Handy–Bessis bounds for the potential 0.5/r + r + r² (four dimensions, ℓ = 0)

A particle in four dimensions has H = ½p² + V(r), with V = 0.5/r + r + r² and ħ = m = 1. Its angular momentum is ℓ = 0. Bound the lowest level of this sector, E₀.

Bounds, including derived ones, are rounded outwards (lower ones down, upper ones up). Widths come from the printed numbers.

The reduced radial function u obeys −0.5u″ + Uu = Eu, with U = 0.375r⁻² + 0.5r⁻¹ + r + r², and vanishes at the origin like r^(3/2). The lowest state has no node, so μₜ = ∫rᵗ Gu dr, with G = r^(3/2), are the moments of a positive measure. For a test function Gh, (H − E)Gh = GR with
  R = −0.5h″ − 1.5r⁻¹h′ + (r² + r + 0.5r⁻¹ − E)h.
At E = E₀, ∫GRu dr = 0. Taking h = rᵗ gives
  μₜ₊₂ + μₜ₊₁ − Eμₜ + 0.5μₜ₋₁ − 0.5t(t + 2)μₜ₋₂ = 0
With μ₀ = 1, in terms of E, μ₁ and μ₋₁,
  μ₂ = E − μ₁ − 0.5μ₋₁
  μ₃ = −0.5 − E + μ₁ + Eμ₁ + 2μ₋₁
  μ₄ = 4.5 + E + E² − 1.5μ₁ − 2Eμ₁ − 2μ₋₁ − 0.5Eμ₋₁
  μ₅ = −4.5 − 2E − 2E² + 9.5μ₁ + 3Eμ₁ + E²μ₁ + 2.25μ₋₁ + 2.5Eμ₋₁

Their Hankel matrix must be positive, also when weighted by r⁻¹. For instance,
  μ₂ − μ₁² = E − μ₁ − 0.5μ₋₁ − μ₁² ≥ 0
  μ₁μ₃ − μ₂² = −E² − 0.5μ₁ + Eμ₁ + Eμ₋₁ + Eμ₁² + μ₁μ₋₁ − 0.25μ₋₁² ≥ 0
Where that fails, some h has R > 0, which the integral above forbids at E₀. At E = 3.7,
  h = r² − 5r + 6.5
  h′ = 2r − 5
  h″ = 2
  R = r⁴ − 4r³ − 2.2r² + 25.5r − 30.55 + 10.75r⁻¹
R is positive for r > 0, with minimum 0.24 at r ≈ 0.818. As h > 0 too, the local energy E + R/h exceeds E, and E₀ > 3.7 (Barta).
At E = 5.5,
  h = r⁴ − 7r³ + 15r² − 5.5r − 9.1
  h′ = 4r³ − 21r² + 30r − 5.5
  h″ = 12r² − 42r + 30
  R = r⁶ − 6r⁵ + 2.5r⁴ + 48.5r³ − 112.6r² + 81.15r − 12.7 + 3.7r⁻¹
R is positive for r > 0, with minimum 0.083 at r ≈ 1.64. Here h changes sign at r ≈ 2.04. Kept only where h < 0, so that hR < 0, the test function is a trial state of energy below E, so E₀ < 5.5.
The table has the best bounds found as more moments are used, each with an exactly checked h. Diagonalization guides the search for E. The interval's width is relative to the first excitation energy in this sector, E₁ − E₀ ≈ 3.17.

moments up to | matrix size | E₀ | width | seconds
r² | 2 | ≥ 1.7 | — | 0.02
r⁴ | 3 | ≥ 3.9 | — | 0.02
r⁶ | 4 | [4.00, 5.3] | 0.41 | 0.03
r⁸ | 5 | [4.33, 4.55] | 0.069 | 0.03
r¹⁰ | 6 | [4.450, 4.505] | 0.017 | 0.04
r¹² | 7 | [4.451, 4.4631] | 0.0038 | 0.05
r¹⁴ | 8 | [4.4577, 4.4591] | 4.4×10⁻⁴ | 0.06
r¹⁶ | 9 | [4.458504, 4.45883] | 1.0×10⁻⁴ | 0.07
r²⁰ | 11 | [4.4585465, 4.4585520] | 1.7×10⁻⁶ | 0.1
r²⁴ | 13 | [4.45854960, 4.45854981] | 6.6×10⁻⁸ | 0.2

With moments up to r⁸: without the matrix weighted by r⁻¹, only E₀ ≥ 1.0 is found. Any positive factor may multiply both the measure and the test function, which changes the recursion. With moments up to r⁸, and factors scaled to the diagonalized state's size:

factor | E₀ | width
exp(−0.8r) | [4.439, 4.58] | 0.044
exp(−2r) | [4.40, 4.468] | 0.021
exp(−5r) | [4.412, 4.508] | 0.030
exp(−0.3r²) | [4.450, 4.485] | 0.011
exp(−0.8r²) | ≤ 4.4597 | —
exp(−2r²) | ≤ 4.62 | —

With the factor exp(−0.3r²),
  R = −0.5h″ + (0.6r − 1.5r⁻¹)h′ + (0.82r² + r + 1.2 + 0.5r⁻¹ − E)h
  0.82μₜ₊₂ + μₜ₊₁ + [0.6(t + 2) − E]μₜ + 0.5μₜ₋₁ − 0.5t(t + 2)μₜ₋₂ = 0
At E = 4.447,
  h = r⁶ − 8r⁵ + 20.5r⁴ − 5r³ − 46.6r² + 19.9r + 61.15
  h′ = 6r⁵ − 40r⁴ + 82r³ − 15r² − 93.2r + 19.9
  h″ = 30r⁴ − 160r³ + 246r² − 30r − 93.2
  R = 0.82r⁸ − 5.56r⁷ + 9.163r⁶ + 18.876r⁵ − 88.5755r⁴ + 127.203r³ − 83.0668r² + 22.6747r − 2.20405 + 0.725r⁻¹
R is positive for r > 0, with minimum 0.017 at r ≈ 1.48. Also h > 0, so E₀ > 4.447.
At E = 4.5,
  h = r⁴ − 7r³ + 15.8r² − 7.7r − 9.4
  h′ = 4r³ − 21r² + 31.6r − 7.7
  h″ = 12r² − 42r + 31.6
  R = 0.82r⁶ − 4.74r⁵ + 5.056r⁴ + 20.486r³ − 64.088r² + 71.79r − 36.03 + 6.85r⁻¹
R is positive for r > 0, with minimum 0.064 at r ≈ 1.31. Here h changes sign at r ≈ 2.58, so E₀ < 4.5.

moments up to | E₀ with this factor | width | seconds
r² | ≥ 2.8 | — | 0.02
r⁴ | [4.17, 6.4] | 0.70 | 0.03
r⁶ | [4.29, 4.485] | 0.062 | 0.03
r⁸ | [4.450, 4.485] | 0.011 | 0.03
r¹⁰ | [4.4570, 4.4599] | 9.1×10⁻⁴ | 0.04
r¹² | [4.45839, 4.458597] | 6.5×10⁻⁵ | 0.04
r¹⁴ | [4.4585474, 4.458575] | 8.7×10⁻⁶ | 0.07
r¹⁶ | [4.4585480, 4.4585504] | 7.6×10⁻⁷ | 0.09
r²⁰ | [4.45854973, 4.45854975] | 6.3×10⁻⁹ | 0.1

E₀ is concave in the coefficient of r in V, with slope ⟨r⟩. The same method gives E₀ ≥ 4.2428404 at 0.8 and E₀ ≥ 4.6706658 at 1.2. The chords to E₀ ≤ 4.45854975 at 1 put ⟨r⟩ in [1.060, 1.079], and diagonalization gives 1.069.

Perturbation theory about the Coulomb potential −3/r, whose lowest state is r^(3/2) exp(−2r), multiplies that state by 1 + h₁ + h₂ + …, with
  h₁ = (112r − 27r² − 8r³)/48
  h₂ = (208775r² − 111160r³ − 12260r⁴ + 9792r⁵ + 1280r⁶)/92160
Its partial sums, of the terms as rounded, compare with the best bounds on E₀ as follows.

order | energy term | sum | (sum − nearer bound)/(E₁ − E₀)
0 and 1 | 59/12 ≈ 4.917 | 4.917 | 0.14
2 | −4123/4608 ≈ −0.895 | 4.022 | −0.14
3 | ≈ 1.715 | 5.737 | 0.40
4 | ≈ −11.272 | −5.535 | −3.2
5 | ≈ 122.556 | 117.021 | 36

Let E* be the lowest level for ℓ = 1. With test functions r^(5/2) exp(−0.3r²) h,
  R = −0.5h″ + (0.6r − 2.5r⁻¹)h′ + (0.82r² + r + 1.8 + 0.5r⁻¹ − E)h
  0.82μₜ₊₂ + μₜ₊₁ + [0.6(t + 3) − E]μₜ + 0.5μₜ₋₁ − 0.5t(t + 4)μₜ₋₂ = 0
  μ₂ = (−90 + 50E − 50μ₁ − 25μ₋₁)/41
  μ₃ = (3475 − 2500E − 2420μ₁ + 2050Eμ₁ + 6375μ₋₁)/1681
  μ₄ = (884050 − 367000E + 102500E² + 386475μ₁ − 205000Eμ₁ − 165000μ₋₁ − 51250Eμ₋₁)/68921
At E = 5.98,
  h = r⁶ − 7r⁵ + 107r³ − 261r² + 47.6r + 295.1
  h′ = 6r⁵ − 35r⁴ + 321r² − 522r + 47.6
  h″ = 30r⁴ − 140r³ + 642r − 522
  R = 0.82r⁸ − 4.74r⁷ − 7.58r⁶ + 96.5r⁵ − 140.52r⁴ − 319.128r³ + 1120.862r² − 1129.308r + 356.282 + 28.55r⁻¹
R is positive for r > 0, with minimum 0.079 at r ≈ 1.16. Also h > 0, so E* > 5.98.
At E = 6.1,
  h = r⁴ − 7r³ + 15.5r² − 6r − 11.7
  h′ = 4r³ − 21r² + 31r − 6
  h″ = 12r² − 42r + 31
  R = 0.82r⁶ − 4.74r⁵ + 3.81r⁴ + 28.58r³ − 83.144r² + 91.75r − 45.69 + 9.15r⁻¹
R is positive for r > 0, with minimum 0.053 at r ≈ 1.50. Here h changes sign at r ≈ 2.55, so E* < 6.1.
Moments up to r²⁰ put E* in [6.00830446, 6.00830449], and E* − E₀ in [1.54975471, 1.54975476].